Frustrating spins 1 on an 8-site fragment of the triangular lattice

All 8 sites have spin s = 1. H = Σ J Sᵢ·Sⱼ over 9 bonds:
J = 4 on 1–2, 2–4, 5–6
J = 1 on 2–3, 3–5, 6–7, 7–8
J = x on 1–3, 3–4
As x rises from 0, bound the first point x* at which the ground state's total spin changes.

Bounds are rounded outwards (lower ones down, upper ones up), and the intercepts and slopes of the states' lines are rounded up. Percentages come from the printed bounds.

Write H = A + xB. For x ≤ 0, Lieb–Mattis applies to the sublattices {1,3,4,6,8} and {2,5,7}, of spins 5×1 = 5 and 3×1 = 3, so S = 2. Let E be the lowest energy with S = 2, and F that of the other 8 sectors. Certified diagonalization (<0.1 s) gives, at x = 0:
S | multiplets | energy ≥ | slope ⟨B⟩ ≤
0 | 91 | −21.956 | −2.147
1 | 232 | −22.731 | 1.067
2 | 280 | −23.371 | 1.689
3 | 238 | −22.134 | 1.720
4 | 154 | −19.987 | 1.743
5 | 76 | −14.799 | 1.775
The 3 sectors left out have energy ≥ −5.914.

Split B into solvable pieces, with S(…) summing spins:
  S₃·S(1,4) ≥ −1×(2 + 1) = −3
So B ≥ −3. By Weyl, F ≥ −22.731 − 3x while E's state at x = 0 gives E ≤ −23.37 + 1.689x, so x* ≥ 0.639/4.689 ≥ 0.136.

E and F are concave, so they lie above their chords and below their states' lines ⟨A⟩ + x⟨B⟩. The spin holds while one of E's lines is under F's chords, and has changed once one of F's lines is under E's chords. A coarse scan first finds the spin changed at x = 0.5, so start there.
x = 0.5: E ≥ −22.589 with line −23.245 + 1.314x, and F ≥ −23.209 (S = 0) with line −21.848 − 2.719x.
  −23.37 + 1.689x minus F's chord is −0.639 at 0 and 0.6835 at 0.5, so x* ≥ 0.5×0.639/1.3225 ≥ 0.24.
  −21.848 − 2.719x minus E's chord is 1.523 at 0 and −0.6185 at 0.5, so x* ≤ 0.5×1.523/2.1415 ≤ 0.36.
x = 0.3: E ≥ −22.881 with line −23.348 + 1.559x, and F ≥ −22.764 (S = 1) with line −22.44 − 1.077x.
  [0, 0.3] is safe: at worst, at 0.3, −22.880 < −22.764.
  −23.348 + 1.559x minus F's chord is −0.1163 at 0.3 and 0.6405 at 0.5, so x* ≥ 0.3 + 0.2×0.1163/0.7568 ≥ 0.330.
  −22.44 − 1.077x minus E's chord is 0.1179 at 0.3 and −0.3895 at 0.5, so x* ≤ 0.3 + 0.2×0.1179/0.5074 ≤ 0.347.
x = 0.35: E ≥ −22.8038 with line −23.3358 + 1.5202x, and F ≥ −22.821 (S = 1) with line −22.3991 − 1.2051x.
  −23.3358 + 1.5202x minus F's chord is −0.11574 at 0.3 and 0.01727 at 0.35, so x* ≥ 0.3 + 0.05×0.11574/0.13301 ≥ 0.3435.
  −22.3991 − 1.2051x minus E's chord is 0.12037 at 0.3 and −0.017085 at 0.35, so x* ≤ 0.3 + 0.05×0.12037/0.137455 ≤ 0.3438.

So 0.3435 ≤ x* ≤ 0.3438. The width is 0.087% of the lower end, and Weyl's bound reached 40% of that end. To first order in x, S = 0 would cross at (−21.956 + 23.371)/(1.689 + 2.147) ≈ 0.369. Classical spins start to cant near 0.444. Further diagonalization finds a ground state with S = 1 at x = 0.345; S = 0 at x = 0.5, 1, 1.5, 2, 3, 5 and 10.